Weighted clusters for a compass–Γ-type model on the checkerboard lattice, K = (1, 1), Γ = 0.2

Spins 1/2 with Pauli matrices σ = (X, Y, Z) sit on the infinite checkerboard lattice (a square lattice with both diagonals in every other square). Its 2D cell has two sites (A1, A2), and A2(−1,−1) is A2 shifted by (−1,−1) cells. Each cell's six bonds form two symmetry classes:
class 1, K₁ = 1: x-bonds A1–A2, A1–A2(−1,−1); y-bonds A1–A2(−1,0), A1–A2(0,−1) (making a connected net)
class 2, K₂ = 1: z-bonds A1–A1(0,1), A2–A2(1,0) (making chains)
H = Σ K σᵞᵢσᵞⱼ + Γ Σ (σᵅᵢσᵝⱼ + σᵝᵢσᵅⱼ) counts each bond once, with Γ = 0.2. Here γ is the bond's own axis, and α and β are the other two. Bound the ground-state energy per site, e.

Bounds are rounded outwards (lower ones down, upper ones up). Gaps and percentages come from the printed numbers.

Let k₁, k₂ be the means of ⟨σᵞσᵞ⟩ over each class and g₁, g₂ those of ⟨σᵅσᵝ + σᵝσᵅ⟩ over each class. Then e = 2k₁ + k₂ + 0.4 g₁ + 0.2 g₂. A symmetry that permutes the bonds' axes permutes X, Y and Z with them, by a rotation that includes time reversal if the permutation is odd. One bond is diagonal in Bell states, with levels −1, −1, 0.6, 1.4. Term by term, e ≥ −3 × 1 = −3.0000.

Any state bounds e from above. These repeat a unit along the given cell vectors, perhaps with commuting or disjoint gates on top, so that interval arithmetic can evaluate them on the infinite lattice.
optimized unit | repeated by | e ≤
two unentangled spins | (1,0) (0,1) | −1.2 + 10⁻⁶
two spins with 6 commuting gates exp(−iθSᶻSᶻ), one a bond, in local axes | (1,0) (0,1) | −1.3375
one 16-site cluster | (2,−2) (1,3) | −1.3108
one 16-site cluster joined by three 4-site gates | (2,−2) (1,3) | −1.3525

For Anderson's cluster bound, spread one cell's total couplings, 4 for k₁, 2 for k₂, 0.8 for g₁ and 0.4 for g₂, over the matching terms in a cluster, to make an operator W. Averaged over its symmetry copies, ⟨W⟩ = 2e in the ground state, so e ≥ λ/2 for its lowest eigenvalue λ. The weights can be tuned, and other terms added with weights that cancel over equivalent places, since neither changes that average. These are five of 38 clusters tried with tuned weights, each the best trade-off of bound and simplicity in its size range, except IV, picked as a weaker contrast:
I, A1 with four of its six neighbours: A1, A2(−1,−1), A2(0,−1), A1(0,−1), A2(−1,0)
II, A1 with its six neighbours: A1, A1(0,1), A1(0,−1), A2, A2(−1,0), A2(0,−1), A2(−1,−1)
III, a class-1 square with four of its eight neighbours: A1, A2, A1(1,0), A2(0,−1), A1(0,−1), A1(1,−1), A2(1,−1), A2(−1,−1)
IV, a tetrahedron with four of its twelve neighbours: A1, A2, A1(0,1), A2(−1,0), A1(0,−1), A2(1,0), A1(0,2), A2(−2,0)
V, a class-1 square with six of its eight neighbours: A1, A2, A1(1,0), A2(0,−1), A1(0,−1), A1(1,−1), A2(1,−1), A2(−1,−1), A2(1,0), A2(−1,0)

The table has certified lower bounds on e, with the number of free weights in brackets. The gap is from a row's best bound to the best trial state's energy, relative to that energy's magnitude, 1.3525.
cluster | sites | bonds by class | equal weights | tuned weights | added pair terms | added four-site terms | gap | seconds
I | 5 | 5+2 | −1.7004 | −1.6710 (10) | −1.6613 (66) | −1.6152 (132) | 19% | 1
II | 7 | 8+4 | −1.5608 | −1.5296 (4) | −1.5134 (23) | not run | 12% | 0.5
III | 8 | 10+4 | −1.5856 | −1.5193 (10) | −1.4993 (103) | not run | 11% | 11
IV | 8 | 4+6 | −1.6983 | −1.6684 (2) | −1.6661 (7) | not run | 23% | 0.3
V | 10 | 12+6 | −1.5489 | −1.4976 (14) | not run | not run | 11% | 6
On V, tuned weights close 26% of the gap from −1.5489. The 7 sites of II beat the 8 of IV by 0.1527.

Number the sites of V from 1 to 10. Each row's terms share its weight evenly.
for | terms | equal weight | mean in a ground state of that W | tuned weight
k₁ | 1–2, 2–3 | 2/3 | −0.320 | 0.58
k₁ | 1–4, 3–4 | 2/3 | −0.457 | 1.11
k₁ | 1–8, 3–7 | 2/3 | −0.489 | 0.59
k₁ | 1–10, 3–9 | 2/3 | −0.488 | 0.27
k₁ | 4–5, 4–6 | 2/3 | −0.461 | 0.92
k₁ | 5–8, 6–7 | 2/3 | −0.573 | 0.53
k₂ | 1–5, 3–6 | 2/3 | −0.417 | 0.83
k₂ | 2–9, 2–10 | 2/3 | −0.713 | 0.21
k₂ | 4–7, 4–8 | 2/3 | −0.429 | 0.96
g₁ | 1–2, 2–3 | 2/15 | −0.380 | 0.14
g₁ | 1–4, 3–4 | 2/15 | −0.154 | 0.21
g₁ | 1–8, 3–7 | 2/15 | −0.198 | 0.12
g₁ | 1–10, 3–9 | 2/15 | −0.302 | 0.03
g₁ | 4–5, 4–6 | 2/15 | −0.159 | 0.17
g₁ | 5–8, 6–7 | 2/15 | −0.157 | 0.13
g₂ | 1–5, 3–6 | 2/15 | 0.132 | 0.18
g₂ | 2–9, 2–10 | 2/15 | −0.096 | 0.03
g₂ | 4–7, 4–8 | 2/15 | −0.188 | 0.19
Equal weights let k₁ be −0.573 on 5–8 but −0.320 on the equivalent 1–2. Tuning gives these two terms the weights 0.27 and 0.29, and both means become −0.483 in a mixture of the tuned W's lowest states. With these rounded weights, interval Cholesky factorization proves W ≥ −2.9954, so e ≥ −1.4977. The table's −1.4976 comes from a separate certificate, with the weights tuned to seven decimals.

The best lower bound is the table's entry for V with tuned weights, whose certificate isn't printed. So −1.4976 ≤ e ≤ −1.3525, which is 0.1525 to 0.2976 below the unentangled state's −1.2. Diagonalizing 16 sites with periods (2,2) (2,−2) gives an uncertified −1.4053.
uncertified mean | optimum of cluster V | best trial state | difference × coefficient in e
k₁ | −0.4831 | −0.3538 | 0.2586
k₂ | −0.4412 | −0.5119 | −0.0707
g₁ | −0.0796 | −0.3293 | −0.0999
g₂ | −0.2911 | −0.0065 | 0.0569
The last column adds up to 0.1449, which differs from cluster V's gap of 0.1451 owing to rounding.

Retuning cluster III, without added terms, at other values of Γ gives these bounds, beside its uncertified means:
Γ | e ≥ | k₁ | k₂ | g₁ | g₂
−0.4 | −1.6801 | −0.42 | −0.45 | 0.34 | 0.30
−0.2 | −1.5243 | −0.46 | −0.49 | 0.20 | 0.14
0 | −1.4709 | −0.49 | −0.49 | 0.0001 | 0.00
0.4 | −1.6228 | −0.43 | −0.52 | −0.25 | −0.10
0.6 | −1.7547 | −0.40 | −0.53 | −0.31 | −0.09
1 | −2.0873 | −0.32 | −0.51 | −0.41 | −0.12
Used as a trial state at another Γ, the original ground state has energy e + (2g₁ + g₂)(Γ − 0.2), which can't be below that row's bound. Since e ≤ −1.3525, Γ = 1 gives 2g₁ + g₂ ≥ (−2.0873 + 1.3525)/0.8 ≥ −0.919 and Γ = −0.2 gives 2g₁ + g₂ ≤ (−1.5243 + 1.3525)/(−0.4) ≤ 0.430.